Quantum energy of scalar vibrations on a two-dimensional net with coordination 4 and 6 at T = 1/4

The infinite net has sites A, B and C in each cell (r₁,r₂). The bonds are A–B, A–B(0,−1), A–B(0,1), A–C(−1,0), B–C, B–C(0,−1), B–C(0,1) and their translates, where a bare letter means cell 0. Each site has one displacement u, with mass 1 on A, C and 4 on B and a pinning energy (1/2)u². Bonds have energy ½κ(u − u′)², with κ = 1 on every bond. With ħ and Boltzmann's constant 1, bound W, the excess of the quantum over the classical mean energy per mode.

Bounds are rounded outwards (lower ones down, upper ones up), and the gaps between them come from the printed numbers.

W is the mean of g = T(y coth y − 1), y = 2√x, over the eigenvalues x = ω² of D, the matrix of force constants with each row divided by the mass of its site. As a sum of 2Tx/(x + ν²) over Matsubara frequencies ν, g(x) has derivatives of alternating sign. The absolute entries of D map the site weights (3, 1, 3) to (21, 25/4, 21), at most 7 times as much, so x ≤ 7, and pinning gives x ≥ 1/4.

Each of the two sites A and C has three springs to mass 4 and one spring to mass 1, so Dᵢᵢ = 5 and (D²)ᵢᵢ = 5² + 3×1/4 + 1 = 107/4.
Site B has six springs to mass 1, so Dᵢᵢ = 7/4 and (D²)ᵢᵢ = (7/4)² + 6×1/4 = 73/16.

For k = 0, 1, …, the moments mₖ = ⟨xᵏ⟩ begin 1, 47/12, 929/48, 20207/192, 460225/768, 10775567/3072. The means of (7 − x)xᵏ begin 37/12, 129/16, 1935/64, 105571/768, 2110733/3072, 14854657/4096. Those of (x − 1/4)xᵏ begin 11/3, 147/8, 3213/32, 220009/384, 5157671/1536, 41062723/2048, and with both factors 175/24, 903/32, 49883/384, 1002581/1536.

A Gauss, Radau or Lobatto rule replaces the spectrum by a few weighted nodes with the same moments up to order K, fixing none, one or both ends of x's range as nodes. The others are the roots of a polynomial that is orthogonal under the weight which vanishes at those ends. The rule integrates a Hermite interpolant of g, whose remainder has one sign, so rules with a node at 1/4 give lower bounds and the others upper bounds.
K = 1: Lobatto gives (37/81) g(1/4) + (44/81) g(7) ≈ 0.0357 + 0.5828, so W ≥ 0.618.
   Gauss gives g(47/12), so W ≤ 0.741.
K = 2: Radau gives (289/1257) g(1/4) + (968/1257) g(441/88) ≈ 0.0180 + 0.6697, so W ≥ 0.687.
   Radau gives 0.703133 g(387/148) + (578/1947) g(7) ≈ 0.39449 + 0.31852, so W ≤ 0.714.
K = 3: Lobatto gives (86/543) g(1/4) + 0.64354 g(387/100) + (62/313) g(7) ≈ 0.0124 + 0.4726 + 0.2125, so W ≥ 0.6975.
   Gauss, from the roots of 1156x² − 8479x + 10836, gives 0.43826 g(1.6485) + 0.56174 g(5.6863) ≈ 0.17511 + 0.52942, so W ≤ 0.7046.
K = 4: Radau, from the roots of 70308x² − 589399x + 1028412, gives 0.09112 g(1/4) + 0.4299 g(2.476) + 0.4790 g(5.907) ≈ 0.0071 + 0.2320 + 0.4624, so W ≥ 0.7015.
   Radau, from the roots of 32508x² − 207449x + 223686, gives 0.36091 g(1.3742) + 0.528393 g(5.00729) + 0.1107 g(7) ≈ 0.12524 + 0.45925 + 0.11877, so W ≤ 0.7033.
K = 5: Lobatto, from the roots of 1390844x² − 10079657x + 14229890, gives 0.058516 g(1/4) + 0.367425 g(1.92088) + 0.49121 g(5.3263) + 0.082847 g(7) ≈ 0.004579 + 0.164761 + 0.444135 + 0.088890, so W ≥ 0.70236.
   Gauss, from the roots of 242056x³ − 2741978x² + 8832265x − 6999472, gives 0.295917 g(1.1793) + 0.354308 g(3.9661) + 0.349775 g(6.1824) ≈ 0.09093 + 0.26447 + 0.34745, so W ≤ 0.70285.

Gaps are relative to the last row's midpoint, W ≈ 0.703, and K = 9 is skipped.
K | W ≥ | W ≤ | gap/W
6 | 0.702696 | 0.702790 | 0.013%
7 | 0.702723 | 0.702752 | 0.0041%
8 | 0.7027325 | 0.7027410 | 0.0012%
10 | 0.70273891 | 0.70273929 | 5.4×10⁻⁵%
These rules and 20 exact moments took 0.07 s. The Wigner–Kirkwood series begins 47/36 − 929/540 + 20207/5670 − 18409/2268 ≈ −4.968, with growing terms. Over a range of T, K = 8 gives:
T | W ≥ | W ≤
1 | 0.302556 | 0.302557
1/2 | 0.509116 | 0.509117
1/4 | 0.702732 | 0.702741
1/8 | 0.82285 | 0.82300
1/16 | 0.88516 | 0.88541

The derivatives of √x and ln x alternate too, so the K = 10 rules put the zero-point energy per mode at 0.947842 ≤ ⟨ω⟩/2 ≤ 0.947881. Applied to T ln(2 sinh y), which includes the classical T ln(ω/T), they give the whole free energy per mode, 0.946616 ≤ f ≤ 0.946700.